The transverse-field Ising model on a 16-site fragment of the simple cubic lattice, at Γ = 4

With Pauli matrices on 16 sites, H = C − Γ Σ Xᵢ and C = Σ J ZᵢZⱼ over 23 bonds:
J = 2 on 1–2, 2–7, 3–9, 4–7, 5–12, 6–7, 7–8, 7–14, 9–10, 10–12, 13–14, 14–16
J = 1 on 3–4, 4–5, 4–11
J = −1 on 1–4, 6–13, 8–16, 9–11, 11–12, 11–14, 13–15, 15–16
Bound the lowest energy E₀.

Bounds are rounded outwards (lower ones down, upper ones up), and the values g(b) are rounded down before they are summed. Errors come from the printed bounds.

C is least, −27, in 2 configurations, such as {2,4,6,8,9,11,12,14} down, which frustrates 1–4, 4–11, 6–13, 8–16. So −27 − 16×4 = −91 ≤ E₀ ≤ −64, the energy with every X = 1. Give each site half of its bonds' energy, of size at most ½Σ|J|. Xᵢ anticommutes with that, so E₀ ≥ −√(4² + 1²) − 5×√(4² + 1.5²) − 5×√(4² + 2²) − 2×√(4² + 2.5²) − √(4² + 3²) − √(4² + 3.5²) − √(4² + 5²) ≥ −73.996.

No off-diagonal element is positive, so E₀ ≥ min Hψ/ψ over configurations, for any ψ > 0 (Barta). Take ψ = r^(C/2) with r = 0.892. If flipping site i raises C by 2bᵢ, then Hψ/ψ = Σ g(bᵢ) with g(b) = −b/2 − 4×0.892ᵇ, which is at least −6.276 at b = 10, −5.298 at 7, −5.015 at 6, −4.759 at 5, −4.533 at 4, −4.339 at 3, −4.183 at 2, −4.068 at 1, −4 at 0, −3.985 at −1, −4.028 at −2, −4.136 at −3, −4.319 at −4, −4.584 at −5, −4.941 at −6, −5.403 at −7, −7.544 at −10. The worst configuration at 8 of the 28 values of C:
C | configurations | down spins of the worst | Hψ/ψ
−27 | 2 | {2,4,6,8,9,11,12,14} | g(10) + g(7) + 2g(5) + 2g(4) + 2g(3) + 5g(2) + 3g(1) ≥ −71.955
−25 | 16 | {1,2,4,6,8,9,11,12,14} | g(10) + g(7) + 2g(5) + 2g(4) + 2g(3) + 4g(2) + 2g(1) + g(0) + g(−1) ≥ −71.689
−23 | 48 | {2,4,6,8,9,11,12,14,15} | g(10) + g(7) + 2g(5) + 2g(4) + 2g(3) + 2g(2) + 3g(1) + 2g(0) + g(−2) ≥ −71.434
−9 | 3480 | {2,4,6,8,9,11,12,15} | g(6) + 2g(5) + 2g(4) + 2g(3) + g(2) + 3g(1) + g(0) + g(−2) + 2g(−4) + g(−7) ≥ −70.733
−5 | 5534 | {1,2,4,6,7,8,9,11,12,14} | 2g(5) + g(4) + 3g(3) + 4g(2) + g(0) + g(−1) + 2g(−3) + g(−4) + g(−10) ≥ −71.92
1 | 6512 | {1,9,11,12} | 2g(5) + g(4) + 2g(2) + 3g(1) + 3g(0) + 2g(−1) + g(−4) + g(−7) + g(−10) ≥ −71.857
9 | 3480 | {3,9,11,12,15} | g(5) + g(4) + g(2) + 2g(1) + g(0) + 4g(−1) + 3g(−2) + g(−4) + g(−7) + g(−10) ≥ −70.901
27 | 2 | {11,15} | 3g(−1) + 5g(−2) + 2g(−3) + 2g(−4) + 2g(−5) + g(−7) + g(−10) ≥ −71.12
The other 20 values of C give at least −71.802, so Barta's bound is E₀ ≥ −71.955.

The eigenvector certifies −67.70240 ≤ E₀ ≤ −67.70239. It has mean X ≈ 0.94, and weight ≈ 0.0010 on the 2 minima of C. Optimized Barta and Rayleigh bounds, with sizes counted after symmetry, and errors from that upper end relative to the 3.70239 that it gains below −64:
  log ψ ∝ C (1 parameter): −71.932 (114%) and −67.638 (1.7%)
  a weight per bond (15 parameters, 0.2 s): −71.136 (93%) and −67.641 (1.7%)
  + ZᵢZⱼ at distance 2 (39 parameters, 2 s): −68.418 (19%) and −67.6989 (0.094%)
  + all ZᵢZⱼ (72 parameters, 6 s): −68.122 (11%) and −67.7010 (0.038%)
  + any function of each bᵢ (86 parameters, 13 s): −67.824 (3.3%) and −67.7022 (<0.01%)
Minimizing ⟨H⟩ subject only to ⟨O†O⟩ ≥ 0 needs no enumeration. It gives −67.886 (5.0%; 228 moments) with O spanned by 1 and single Paulis, −67.886 (5.0%; 481 moments, 0.1 s) with bond ZZ too and −67.7085 (0.17%; 2985 moments, 8 s) with all bond strings.

The two simple lower bounds at other fields, each retuned, with wC shared out among the sites and the rest bounded by C's minimum:
Γ | w | anticommutation ≥ | r | Barta ≥ | E₀ ≤
0.25 | 0.15 | −29.67 | 0.653 | −28.33 | −27.22
1 | 0.55 | −37.64 | 0.763 | −34.51 | −30.42
3 | 1 | −60.46 | 0.8664 | −58.09 | −52.95
10 | 1 | −164.44 | 0.9519 | −163.36 | −161.47